Carrying a lower bound's operators from one geometry to the next: two C–O σ bonds and one Si–C π bond of the molecule COC(O)=[SiH2] with its O2–C3 bond stretched to 1.60 Å

The molecule C₂H₆O₂Si (SMILES COC(O)=[SiH2], with its heavy atoms numbered from the left), with its O2–C3 bond stretched from 1.38 to 1.60 Å. Bond lengths in Å: C3–O4 1.39; C3–Si 1.76. We keep 6 electrons in 6 atom-centred combinations of RHF/6-31G orbitals, and freeze the other 42. They are 1 = sp(C3→O4), 2 = sp(O4→C3), 3 = sp(O2→C3), 4 = sp(C3→O2), 5 = p(C3), 6 = p(Si).

Let a_p and b_p remove an up and a down electron from orbital p, and E_pq = a_p†a_q + b_p†b_q. Then H = Σ h_pq E_pq + ½ Σ (pq|rs) (E_pq E_rs − δ_qr E_ps) is defined by these rounded integrals, with h_pq = h_qp and (pq|rs) = (qp|rs) = (rs|pq). Any others are set to zero. That can drop small repulsion integrals, apart from their mean field, which we add to h. With that and the rounding, this H is only a model of the active space. Energies are in millihartree.
h11 = −2685, h22 = −2607, h33 = −2362, h44 = −2641, h55 = −2447, h66 = −1375, h12 = −530, h13 = −21, h14 = −116, h16 = 9, h23 = −14, h24 = −17, h25 = 7, h26 = 4, h34 = −337, h35 = −3, h36 = −3, h46 = −8, h56 = −60
(11|11) = 794, (11|22) = 536, (11|33) = 342, (11|44) = 628, (11|55) = 607, (11|66) = 242, (22|22) = 1034, (22|33) = 248, (22|44) = 386, (22|55) = 395, (22|66) = 203, (33|33) = 945, (33|44) = 462, (33|55) = 345, (33|66) = 184, (44|44) = 747, (44|55) = 589, (44|66) = 239, (55|55) = 616, (55|66) = 254, (66|66) = 364
(12|12) = 15, (13|13) = 2, (14|14) = 59, (15|15) = 60, (24|24) = 3, (25|25) = 2, (26|26) = 2, (34|34) = 12, (45|45) = 54, (56|56) = 4
(11|12) = 29, (11|13) = 11, (11|14) = 14, (11|34) = −8, (11|45) = 2, (11|56) = −16, (22|12) = 3, (22|13) = 7, (22|14) = 14, (22|15) = −2, (22|23) = −3, (22|24) = −27, (22|25) = −2, (22|26) = −3, (22|34) = −9, (22|35) = 2, (22|36) = −2, (22|45) = −2, (22|46) = 3, (22|56) = −15, (33|12) = −3, (33|13) = −18, (33|14) = 18, (33|24) = 8, (33|34) = −6, (33|35) = −3, (33|36) = 4, (33|45) = 3, (33|46) = −2, (33|56) = −5, (44|13) = 2, (44|14) = 20, (44|15) = −2, (44|24) = 13, (44|34) = 14, (44|45) = 2, (44|56) = −13, (55|12) = 6, (55|13) = 6, (55|24) = 7, (55|45) = 4, (55|56) = −8, (66|13) = 3, (66|14) = −14, (66|24) = 3
(12|14) = 4, (13|14) = −4, (14|24) = −3, (14|34) = 4, (14|56) = −3, (15|16) = −4, (15|26) = 2, (15|45) = 22, (15|46) = −3, (16|45) = −3, (25|45) = 2, (45|46) = −4

E₀ is the lowest energy of this finite-basis H for 6 electrons with total spin 0. ⟨H⟩ is linear in the moments γ_pq = ⟨E_pq⟩ and Γ(pq|rs) = ⟨E_pq E_rs⟩ − δ_qr γ_ps, the spin-free one- and two-electron reduced density matrices (RDMs). As H is real, we can take the state to be real, with γ_pq = γ_qp and Γ(pq|rs) = Γ(rs|pq) = Γ(qp|sr). Minimizing ⟨H⟩ over all values of the moments that meet a chosen set of necessary conditions is a semidefinite program, and gives a lower bound (the variational 2-RDM method, or bootstrap).

Our operators are the excitations E_pq, the triplet excitations M_pq = √6 b_p†a_q, the singlet pairs S_pq = b_q a_p + b_p a_q, the triplet pairs T_pq = √6 a_q a_p, the hole pairs S† and T†, and c_p = √2 a_p and c†. The square roots only clear fractions. Averaging a state over all directions of its spin leaves γ and Γ unchanged, so we always do so, for trial states too. Then γ and Γ determine the averages of our operators' products. Normal ordering gives
⟨E_pq†E_rs⟩ = δ_pr γ_qs + Γ(qp|rs)
⟨S_pq†S_rs⟩ = Γ(pr|qs) + Γ(ps|qr)
⟨T_pq†T_rs⟩ = Γ(pr|qs) − Γ(ps|qr)
For holes, add 2δ_pq w_rs + 2δ_rs w_pq − δ_ps w_rq − δ_rq w_ps to each Γ(pq|rs), where w = δ − γ.

The N-representability conditions that we impose are:
- Sum rules, two for the number of electrons and one for the total spin: Σ γ_pp = 6, Σ_r Γ(pq|rr) = 5γ_pq and Σ_r Γ(pr|rq) = −γ_pq.
- Box bounds: 0 ≤ γ_pp ≤ 2, 0 ≤ Γ(pp|qq) ≤ 4, and any other γ is within ±1 and Γ within ±2.
- ⟨A†A⟩ ≥ 0 for each single operator A above.
- The square O†O has ⟨O†O⟩ ≥ 0 for every real combination O of the operators in a chosen basis, so that their moment matrix ⟨A†B⟩ is positive semidefinite. It has a block for each type of operator, and the constant 1 counts as type E. Complete blocks give the P (S, T), Q (S†, T†) and G (E, M) conditions.

This H is small enough to diagonalize, so we do that first. To make a trial state, we take the main kets of the exact lowest state, and optimize and round their amplitudes. This trial state, which we don't normalize, gives an upper bound. In its kets, pq creates the singlet pair a_p†b_q† + a_q†b_p†, and pp creates a_p†b_p†.
ψ = 50|22 34 56⟩ + 48|22 33 56⟩ + 47|12 33 56⟩ + 46|12 34 56⟩ + 35|22 33 55⟩ + 31|22 34 55⟩ + 30|11 33 56⟩ + 30|12 33 55⟩ + 28|11 34 56⟩ + 28|22 44 56⟩ + 27|12 34 66⟩ + 27|22 34 66⟩ + 25|12 33 66⟩ + 25|12 34 55⟩ + 24|12 44 56⟩ + 24|22 33 66⟩ + 18|11 33 55⟩ + 18|11 33 66⟩ + 18|11 34 66⟩ + 18|22 44 66⟩ + 17|12 44 66⟩ + 16|22 44 55⟩ + 14|11 34 55⟩ + 14|11 44 56⟩ + 12|12 44 55⟩ + 11|11 44 66⟩ + 7|11 44 55⟩ + 4|22 36 45⟩ − 3|11 23 56⟩ + 3|12 36 45⟩ + 3|13 22 56⟩ − 3|23 44 56⟩ − 2|11 23 55⟩ − 2|11 23 66⟩ + 2|11 36 45⟩ + 2|13 22 55⟩ + 2|15 26 33⟩ + 2|15 26 34⟩ − 2|23 44 66⟩ + 2|24 33 56⟩ − |11 24 56⟩ − |13 44 56⟩
Its energy is U ≈ −10114.548, and its correlation energy, counted from the determinant of its most occupied natural orbitals, is 75. The orbitals hold 0.78, 1.22, 1.23, 0.77, 1.01 and 0.99 electrons. By the gap we mean U minus the lower bound, and by a gain or loss a rise or fall of the lower bound. We also solve with complete blocks beforehand, and use that bound and E₀ to judge our progress and decide when to stop.

We start from 93 operators, and add 6 by a quick search that, after each solve, takes the candidate with the highest estimated gain per operator. That gives this basis:
Complete blocks: c, c†
Block E: all but E15, E16, E25, E26, E35, E45, E46, E51, E52, E53, E61 and E62
Block M: all but M15, M16, M25, M26, M36, M45, M46, M51, M53, M54, M61, M62, M63 and M64
Block S: all but S15, S16, S25, S26, S35, S36, S45 and S46
Block S†: all but S15†, S16†, S25†, S26†, S35†, S36†, S45† and S46†
Block T: T12, T13, T14, T23, T24, T34, T56
Block T†: T12†, T13†, T14†, T23†, T24†, T34†, T56†
The bound is then −10164.3.

At each step we look for single operators or small groups that would rule out the current minimizer, and shortlist them, mainly by cheap estimates that use ψ. We try each candidate by solving again, and keep the one that raises the bound most per operator. Those that we show or work through are picked afterwards: the winner, and a sample that favours large gains and violations. Choices are made before rounding, and ties or very near ties are broken arbitrarily. Gains, losses and computed bounds follow from the rounded gaps, so a very small gain or loss shows as zero. Moments, matrix entries, weights and other diagnostics are each rounded from unrounded values, so they can disagree in the last digits, or show as zero when small. Numbers are computed in floating point unless they are called proved. Proved bounds are rounded outwards, and the windows between them come from the printed numbers, as do percentages. By the minimizer we mean the optimal moments, taken near their analytic centre if they aren't unique.

The dual solution is a certificate: it writes ⟨H⟩ as the bound plus nonnegative terms, such as weighted squares. A term's slack is its value in ψ, so the slacks add up to the gap and show where the bound, or ψ, falls short. In a tight certificate, an operator's square can therefore have a large weight only if the operator nearly annihilates ψ. A certificate's split into squares isn't unique, so squares that we quote in different places can come from different splits.

Step 1. The gap is 49.8. We try 26 candidates, and show 8.
Terms with most slack, taking at most one from each block: 6.0(2 − Γ(22|26)) has 12; 4.0(2 − Γ(15|44)) has 8; the square of M55 + 0.56 M33 + 0.48 M65 + 0.45 M32 + … with weight 5.7 has 4.1.
(a) The minimizer has Γ(14|51) = −2 (0.00 in ψ; coefficient 0 in ⟨H⟩), Γ(15|44) = 2 (0.00 in ψ; coefficient −4 in ⟨H⟩, counting every term with this moment), γ11 = 0.77, γ14 = 0.06, γ44 = 0.78, Γ(14|41) = −0.31, Γ(14|44) = 0.02, Γ(15|51) = −0.45 and Γ(44|44) = 0.18. For O = E51 + 0.7 E41 − 0.6 E44,
⟨O†O⟩ = [γ11 + Γ(15|51)] + 0.49[γ11 + Γ(14|41)] + 0.36[γ44 + Γ(44|44)] + 1.4Γ(14|51) − 1.2Γ(15|44) − 0.84[γ14 + Γ(14|44)] = 0.32 + 0.23 + 0.35 − 2.80 − 2.40 − 0.07 = −4.37, against 0.91 in ψ.
Adding E51 would constrain Γ(15|44) and Γ(14|51), whose box-bound terms have slack 8 + 1 = 9. It gains 13.3.
(b) The minimizer has Γ(12|25) = −2 (0.00 in ψ; coefficient 0 in ⟨H⟩) and Γ(15|22) = 1.32 (0.00 in ψ; coefficient −4 in ⟨H⟩). For A = T12† and B = T25†,
⟨A†A⟩ = 6 − 3γ11 − 3γ22 + Γ(11|22) − Γ(12|21) = 0.01
⟨A†B⟩ = 3γ15 + Γ(12|25) − Γ(15|22) = −3.35, ⟨B†B⟩ = 6 − 3γ22 − 3γ55 + Γ(22|55) − Γ(25|52) = 1.11
So O = A + 0.8B has ⟨O†O⟩ = −4.6, against 0.75 in ψ.
Adding T25† would constrain Γ(12|25), whose box-bound term has slack 4. It gains 7.2.
(c) The minimizer has Γ(22|26) = 2 (0.00 in ψ; coefficient −6 in ⟨H⟩), γ22 = 1.23, γ26 = −0.03, γ66 = 0.99, Γ(22|22) = 0.67, Γ(22|66) = 1.19 and Γ(26|62) = −0.67. For O = S22† − S26†,
⟨O†O⟩ = [4 − 4γ22 + 2Γ(22|22)] + [2 − γ22 − γ66 + Γ(22|66) + Γ(26|62)] − 2[2Γ(22|26) − 2γ26] = 0.42 + 0.30 − 8.12 = −7.40, against 0.80 in ψ.
Adding S26† would constrain Γ(22|26), whose box-bound term has slack 12. It gains 10.9.
Gains from other candidates: E53 → 9.0; M26, M54 and M62 → 21.9; M45 → 12.1; M54 → 9.0; S45 → 8.3.
We keep E51, which moves an electron from sp(C3→O4) to p(C3). The new certificate has E51 in the square of E54 + 0.89 E51 − 0.53 E44 + 0.85 + …, with weight 4.3, and its cross terms with E51 supply all of the coefficient −4 of Γ(15|44) in ⟨H⟩.

In tables, O combines the new operators, and perhaps some already in the basis, so that its square has a negative average at the minimizer.

Steps 2 to 7, showing only what we keep:
step | gap | add | O | ⟨O†O⟩ | in ψ | gain
2 | 36.5 | E62 | E62 − 0.8 E22 + 0.7 E66 | −3.7 | 1.1 | 12.6
3 | 23.89 | E53 | E53 − 0.9 E66 + 0.7 E44 | −2.8 | 1.1 | 4.88
4 | 19.01 | E52 | E52 + 0.9 E11 − 0.5 E43 | −2.0 | 1.2 | 3.82
5 | 15.19 | E26 | E26 − E33 + 0.9 E34 + 0.4 E21 | −0.58 | 0.48 | 0.93
6 | 14.26 | E61 | E61 − 0.8 E62 + 0.7 E66 − 0.6 E65 | −0.38 | 0.15 | 0.92
7 | 13.34 | E46 | E21 − E36 − 0.8 E22 − 0.8 E46 | −0.20 | 0.073 | 0.92

With 7 operators added, the gap is 12.42. We stop here, and accept this gap against the 7.98 that complete blocks would leave. We try removing each operator in turn, and drop 23 that add little. We keep these, with a gap of 13.39:
Complete blocks: c
Block E: all but E15, E16, E25, E35, E42, E45 and E66
Block M: all but M11, M15, M16, M25, M26, M36, M45, M46, M51, M53, M54, M61, M62, M63 and M64
Block S: S11, S12, S14, S24, S33, S34, S44, S55, S56
Block S†: all but S15†, S16†, S25†, S26†, S35†, S36†, S45† and S46†
Block T†: T12†, T13†, T34†, T56†

The sum-of-squares certificate for the conditions that we chose, rounded to rational numbers and verified in exact arithmetic, proves E₀ ≥ −10127.94. These are some of its main squares:
weight | operator | slack
525 | E11 + 0.51 E22 + 0.49 E44 − 2.66 + … | 0.5
427 | E33 − 0.35 E34 + 0.33 E44 − 1.62 + … | 0.4
131 | M44 + 0.74 M33 + 0.68 M55 + 0.67 M66 + … | 0.5
44 | M55 − 0.67 M21 + 0.65 M66 + 0.64 M22 + … | 0.7
The sum E11 + E22 counts the electrons in sp(C3→O4) and sp(O4→C3) together, and that number fluctuates much less than its parts: its variance is 0.0026 in ψ, against 0.39 for E11 alone.
The operator E33 − 1.3 E34 takes an electron from the antibonding combination of sp(O2→C3) and sp(C3→O2), φ3 − 1.3φ4 (where φ_p is orbital p), which holds only 0.04 electrons. So its square averages to only 0.13 in ψ, against 1.9 for E33 alone.
The sum M33 + M44 is √6 times the spin-lowering operator of sp(O2→C3) and sp(C3→O2) together, whose spins largely cancel: its square averages to 0.022 in ψ, against 1.8 for M44 alone.

With the trial state, we have proved −10127.94 ≤ E₀ ≤ −10114.54, a window of 13.40, or 18% of ψ's correlation energy. Our earlier diagonalization gave E₀ ≈ −10117.20, so the lower bound is off by 10.74 and the upper by 2.66.

The next geometry: two C–O σ bonds and one Si–C π bond of the molecule COC(O)=[SiH2] with its O2–C3 bond stretched to 2.55 Å. The orbitals are now 1 = sp(C3→O4), 2 = sp(O4→C3), 3 = p(O2→C3), 4 = sp(C3→O2), 5 = p(C3), 6 = p(Si). We number each geometry's orbitals to match the last as well as we can, by their names, integrals and mean-field density, and carry each operator over by those numbers. H now has these integrals:
h11 = −2497, h22 = −2513, h33 = −1672, h44 = −2288, h55 = −2258, h66 = −1329, h12 = −527, h13 = 13, h14 = −71, h15 = −10, h16 = 10, h23 = 19, h24 = 7, h25 = 4, h26 = 2, h34 = −39, h35 = −6, h36 = 5, h45 = −15, h56 = −70
(11|11) = 790, (11|22) = 534, (11|33) = 220, (11|44) = 582, (11|55) = 604, (11|66) = 241, (22|22) = 1033, (22|33) = 182, (22|44) = 386, (22|55) = 391, (22|66) = 201, (33|33) = 727, (33|44) = 268, (33|55) = 224, (33|66) = 145, (44|44) = 609, (44|55) = 539, (44|66) = 234, (55|55) = 617, (55|66) = 252, (66|66) = 370
(12|12) = 15, (14|14) = 52, (15|15) = 59, (24|24) = 4, (25|25) = 2, (26|26) = 2, (34|34) = 6, (45|45) = 37, (56|56) = 4
(11|12) = 29, (11|14) = 4, (11|16) = 3, (11|23) = −3, (11|34) = −21, (11|35) = −2, (11|46) = 2, (11|56) = −15, (22|23) = −8, (22|24) = −18, (22|25) = −5, (22|26) = −2, (22|34) = −20, (22|35) = 2, (22|36) = −2, (22|45) = −7, (22|46) = 6, (22|56) = −13, (33|13) = −4, (33|14) = 10, (33|24) = 2, (33|34) = −9, (33|35) = −3, (33|36) = 3, (33|45) = 7, (33|46) = −2, (44|12) = 3, (44|13) = −2, (44|14) = 15, (44|15) = −2, (44|24) = 8, (44|34) = −11, (44|45) = 3, (44|56) = −9, (55|12) = 7, (55|14) = −3, (55|15) = 5, (55|23) = −2, (55|24) = 6, (55|34) = −14, (55|45) = 5, (55|56) = −8, (66|13) = 3, (66|14) = −13, (66|15) = −3, (66|24) = 3, (66|45) = −2
(13|14) = −4, (14|24) = −2, (14|56) = −3, (15|16) = −4, (15|26) = 2, (15|45) = 12, (15|46) = −2, (16|45) = −2, (34|56) = 2, (45|46) = −2

As before, we first diagonalize H, solve with complete blocks, and make a trial state:
ψ = 50|22 34 56⟩ + 46|12 34 56⟩ + 30|12 33 56⟩ + 30|22 33 56⟩ + 28|22 34 55⟩ + 27|11 34 56⟩ + 27|22 34 66⟩ + 26|12 34 66⟩ + 25|22 33 55⟩ + 23|12 34 55⟩ + 22|12 33 55⟩ + 20|11 33 56⟩ + 18|11 34 66⟩ + 14|22 44 56⟩ + 13|11 33 55⟩ + 13|11 34 55⟩ + 13|12 33 66⟩ + 12|22 33 66⟩ + 11|12 44 56⟩ + 10|11 33 66⟩ + 9|22 44 66⟩ + 8|12 44 66⟩ + 7|22 36 45⟩ + 7|22 44 55⟩ − 6|11 23 56⟩ + 6|11 44 56⟩ + 6|12 36 45⟩ + 6|12 44 55⟩ + 6|13 22 56⟩ + 5|11 44 66⟩ − 4|11 23 66⟩ + 4|11 36 45⟩ + 4|13 22 55⟩ + 4|13 22 66⟩ − 3|11 23 55⟩ + 3|11 44 55⟩ + 3|22 35 66⟩ − 3|22 36 55⟩ + 3|24 33 56⟩ + 2|12 35 66⟩ − 2|12 36 55⟩ + 2|14 33 56⟩ + 2|15 26 34⟩ − 2|23 44 56⟩
Its energy is U ≈ −8724.592, and its correlation energy, counted from the determinant of its most occupied natural orbitals, is 123. The orbitals hold 0.78, 1.23, 1.16, 0.83, 1.01 and 0.99 electrons.

With the same 83 operators, the bound is −8760.5 and the gap is 35.9. This is what removing some of them would lose, for the last H and for this one:
operator | loss before | loss now
E23 | 0.81 | 1.1
E51 | 10.48 | 38.5
S12† | 3.86 | 5.9
S14† | 2.28 | 1.4
S22† | 4.75 | 4.5
c2 | 0.42 | 1.6

If a square averages to −v at the minimizer, forcing it up to zero should raise the bound by about kv²/2, where k is its stiffness. A new operator often gains more than that, since it allows other squares too. One extra solve gives the stiffness of every square: 1/k = gᵀ(∇²Φ)⁻¹g, where g is the gradient of that average with respect to the independent moments, and Φ = −μ Σ log det is the interior-point solver's barrier, summed over the blocks and scalar inequalities, at the central path's point with μ = gap/200. These estimates can be a poor guide, so we leave them out at steps where box bounds account for much of the gap.

Step 1. The gap is 35.9. We try 29 candidates, and show 7.
Terms with most slack: the square of E54 + 0.93 E33 − 0.88 E11 − 0.78 E22 + … with weight 16 has 8; the square of c1 − 0.75 c2 − 0.68 c5 + 0.65 c6 + … with weight 13 has 3.0.
The off-diagonal moments that lower the minimizer's energy most, relative to ψ, are γ45 = 0.32 (0.02 in ψ; coefficient −30 in ⟨H⟩), Γ(22|45) = 0.46 (0.03 in ψ; coefficient −14 in ⟨H⟩) and γ14 = 0.12 (0.08 in ψ; coefficient −142 in ⟨H⟩).
add | lowest eigenvector of the enlarged matrix | eigenvalue −v | eigenvector's square in ψ | k | kv²/2 | gain
E45 | 0.7 E45 − 0.4 E44 + 0.4 E55 − 0.3 E46 + … | −0.57 | 0.14 | 21 | 3.4 | 7.6
M53 | 0.5 M53 + 0.5 M43 + 0.4 M33 − 0.4 M55 + … | −0.93 | 0.45 | 8.2 | 3.5 | 5.7
M54 | 0.6 M54 − 0.3 M55 + 0.3 M33 + 0.3 M44 + … | −1.5 | 0.47 | 3.2 | 3.6 | 6.8
M63 | 0.6 M65 + 0.4 M43 + 0.3 M24 − 0.3 M63 + … | −0.23 | 0.23 | 18 | 0.5 | 1.2
M64 | 0.5 M65 − 0.5 M64 − 0.3 M66 + 0.3 M23 + … | −0.48 | 0.32 | 0.87 | 0.1 | 2.3
S45 | 0.7 S45 − 0.6 S44 + 0.2 S33 + 0.1 S55 + … | −0.52 | 0.18 | 32 | 4.3 | 4.2
T36† | 0.8 T34† − 0.4 T56† − 0.3 T36† − 0.1 T12† + … | −0.13 | 0.11 | 74 | 0.6 | 1.1
We keep E45, which moves an electron from p(C3) to sp(C3→O2). To see why E45 and E46 go together, note that E45|12 34 55⟩ = E46|12 34 56⟩. These kets have amplitudes 23 and 46 in ψ, so they cancel in E45 − 0.5 E46. Its square averages to 0.16 in ψ, against 0.49 for E45 alone. The new certificate has E45 in the square of E45 − 0.57 E44 − 0.35 E22 − 0.33 E46 + 1.13 + …, with weight 15, and its cross terms with E45 supply −10 of the coefficient −14 of Γ(22|45) in ⟨H⟩.

Step 2. The gap is 28.28. We try 29 candidates, and show 12.
Slack in each block or other part of the certificate, leaving out any that rounds to zero: single operators 0.1, E 17.7, M 5.1, S 1.2, S† 1.9, T† 0.3, c 2.0.
(a) The minimizer has Γ(33|35) = 0.33 (0.01 in ψ; coefficient −6 in ⟨H⟩) and γ35 = 0.32 (0.01 in ψ; coefficient −12 in ⟨H⟩). For A = E35, B = E33, C = E36 and D = E55,
⟨A†A⟩ = γ55 + Γ(35|53) = 0.62
⟨A†B⟩ = γ35 + Γ(33|35) = 0.66, ⟨B†B⟩ = γ33 + Γ(33|33) = 1.54
⟨A†C⟩ = γ56 + Γ(35|63) = 0.41, ⟨B†C⟩ = γ36 + Γ(33|36) = −0.16, ⟨C†C⟩ = γ66 + Γ(36|63) = 0.26
⟨A†D⟩ = Γ(35|55) = −0.03, ⟨B†D⟩ = Γ(33|55) = 1.14, ⟨C†D⟩ = Γ(36|55) = −0.14, ⟨D†D⟩ = γ55 + Γ(55|55) = 1.15
So O = A − 0.8B − 0.8C + 0.6D has ⟨O†O⟩ = −0.73, against 0.41 in ψ.
Adding E35 would give the enlarged matrix the lowest eigenvalue −0.46, whose eigenvector's square has stiffness 24, which suggests a gain of 2.5. It gains 6.59.
(b) The minimizer has Γ(35|66) = 0.35 (0.02 in ψ; coefficient 0 in ⟨H⟩), Γ(36|65) = −0.20 (−0.02 in ψ; coefficient 0 in ⟨H⟩), Γ(33|66) = 1.11, Γ(36|63) = −0.74, Γ(55|66) = 0.71 and Γ(56|65) = 0.71. For O = T56 − 0.3 T36,
⟨O†O⟩ = [Γ(55|66) − Γ(56|65)] + 0.09[Γ(33|66) − Γ(36|63)] − 0.6[Γ(35|66) − Γ(36|65)] = 0.000 + 0.167 − 0.330 = −0.163, against 0.16 in ψ.
Adding T36 and T56 would give eigenvalue −0.15 and stiffness 150, so we expect 1.7. They gain 2.33.
Gains from other candidates: E16 → 1.47; M26 → 0.62; M53 → 3.27; M54 → 1.67; M63 → 1.90; M64 → 0.83; S35 and S36 → 2.28; S45 → 0.81; S16† → 0.63; T45† → 2.06.
We keep E35, which moves an electron from p(C3) to p(O2→C3). Note that E45|12 33 56⟩ = −E35|12 34 56⟩. These kets have amplitudes 30 and 46 in ψ, so they cancel in E45 + 0.65 E35. Its square averages to 0.19 in ψ, against 0.49 for E45 alone. The new certificate has E35 in the square of E35 + 0.97 E45 − 0.94 E36 − 0.69 E46 + …, with weight 13, and its cross terms with E35 supply −25 of the coefficient −140 of γ56 in ⟨H⟩.

Step 3. The gap is 21.69. We try 30 candidates, and show 7.
Terms with most slack: the square of E11 + 0.66 E55 + 0.57 E22 − 2.4 + … with weight 240 has 2.8; the square of M22 + 0.64 M12 − 0.53 M21 + 0.51 M44 + … with weight 88 has 1.2.
(a) The minimizer has γ16 = −0.08 (0.00 in ψ; coefficient 20 in ⟨H⟩) and Γ(15|66) = 0.16 (0.00 in ψ; coefficient −6 in ⟨H⟩). For A = S66†, B = S56† and C = S16†,
⟨A†A⟩ = 4 − 4γ66 + 2Γ(66|66) = 0.51
⟨A†B⟩ = −2γ56 + 2Γ(56|66) = −0.828, ⟨B†B⟩ = 2 − γ55 − γ66 + Γ(55|66) + Γ(56|65) = 1.48
⟨A†C⟩ = −2γ16 + 2Γ(16|66) = 0.23, ⟨B†C⟩ = −γ15 + Γ(15|66) + Γ(16|65) = 0.13, ⟨C†C⟩ = 2 − γ11 − γ66 + Γ(11|66) + Γ(16|61) = 0.70
So O = A + 0.6B − 0.4C has ⟨O†O⟩ = −0.085, against 0.11 in ψ.
Adding S16† would give eigenvalue −0.16 and stiffness 44, so we expect 0.56. It gains 0.67.
(b) The minimizer has Γ(15|65) = 0.13 (0.00 in ψ; coefficient 0 in ⟨H⟩) and Γ(26|65) = 0.08 (0.00 in ψ; coefficient 0 in ⟨H⟩). For A = E26, B = E15, C = E55 and D = E56,
⟨A†A⟩ = γ66 + Γ(26|62) = 0.328
⟨A†B⟩ = Γ(15|62) = −0.386, ⟨B†B⟩ = γ55 + Γ(15|51) = 0.548
⟨A†C⟩ = Γ(26|55) = 0.009, ⟨B†C⟩ = Γ(15|55) = −0.088, ⟨C†C⟩ = γ55 + Γ(55|55) = 1.24
⟨A†D⟩ = Γ(26|65) = 0.083, ⟨B†D⟩ = Γ(15|65) = 0.131, ⟨C†D⟩ = γ56 + Γ(55|56) = 1.24, ⟨D†D⟩ = γ66 + Γ(56|65) = 1.72
So O = A + 0.8B + 0.5C − 0.5D has ⟨O†O⟩ = −0.068, against 0.19 in ψ.
Adding E15 would give eigenvalue −0.18 and stiffness 16, so we expect 0.26. It gains 1.95.
Gains from other candidates: E25 → 0.83; M15 and M25 → 1.51; M53 → 0.24; S15, S16 and S22 → 1.82; T35† → 0.26.
We keep E15, which moves an electron from p(C3) to sp(C3→O4). Note that E26|12 34 66⟩ = −E15|22 34 56⟩. These kets have amplitudes 26 and 50 in ψ, so they cancel in E26 + 0.52 E15. Its square averages to 0.10 in ψ, against 0.37 for E26 alone. The new certificate has E15 in the square of E45 + 0.63 E15 + 0.63 E26 + 0.42 E55 + …, with weight 13, and its cross terms with E15 supply 7.2 of the coefficient 10 of Γ(15|55) in ⟨H⟩.

With 3 operators added, the gap is 19.74. We stop here, and accept this gap against the 12.16 that complete blocks would leave. We try removing each operator in turn, and drop 17 that add little. We keep these, with a gap of 21.20:
Block E: all but E16, E25, E42 and E66
Block M: M12, M14, M21, M22, M24, M31, M32, M33, M34, M41, M42, M43, M44, M52, M55, M56, M65, M66
Block S: S11, S12, S14, S24, S34, S44, S55, S56
Block S†: S11†, S12†, S14†, S22†, S24†, S33†, S34†, S44†, S55†, S56†

The sum-of-squares certificate for the conditions that we chose, rounded to rational numbers and verified in exact arithmetic, proves E₀ ≥ −8745.80. These are some of its main squares:
weight | operator | slack
571 | E22 + 0.63 E11 + 0.32 E44 − 2.49 + … | 1.4
296 | E11 + 0.51 E21 + 0.46 E55 − 2 + … | 1.3
116 | M55 + 0.92 M33 + 0.89 M44 + 0.85 M66 + … | 1.1
66 | S12† + 0.69 S11† + 0.43 S22† + 0.3 S14† + … | 0.8
The sum E11 + E22 counts the electrons in sp(C3→O4) and sp(O4→C3) together, and that number fluctuates much less than its parts: its variance is 0.010 in ψ, against 0.39 for E22 alone.

With the trial state, we have proved −8745.80 ≤ E₀ ≤ −8724.59, a window of 21.21, or 17% of ψ's correlation energy. Our earlier diagonalization gave E₀ ≈ −8729.07, so the lower bound is off by 16.73 and the upper by 4.48.

Here is a summary, with the gap that each H has if we give it the final basis, or complete blocks:
O2–C3 in Å | gap at first | added | dropped | kept | gap then | with the final basis | with complete blocks
1.6 | 49.8 | 7 | 23 | 83 | 13.39 | 13.21 | 7.98
2.55 | 35.9 | 3 | 17 | 69 | 21.20 | 21.20 | 12.16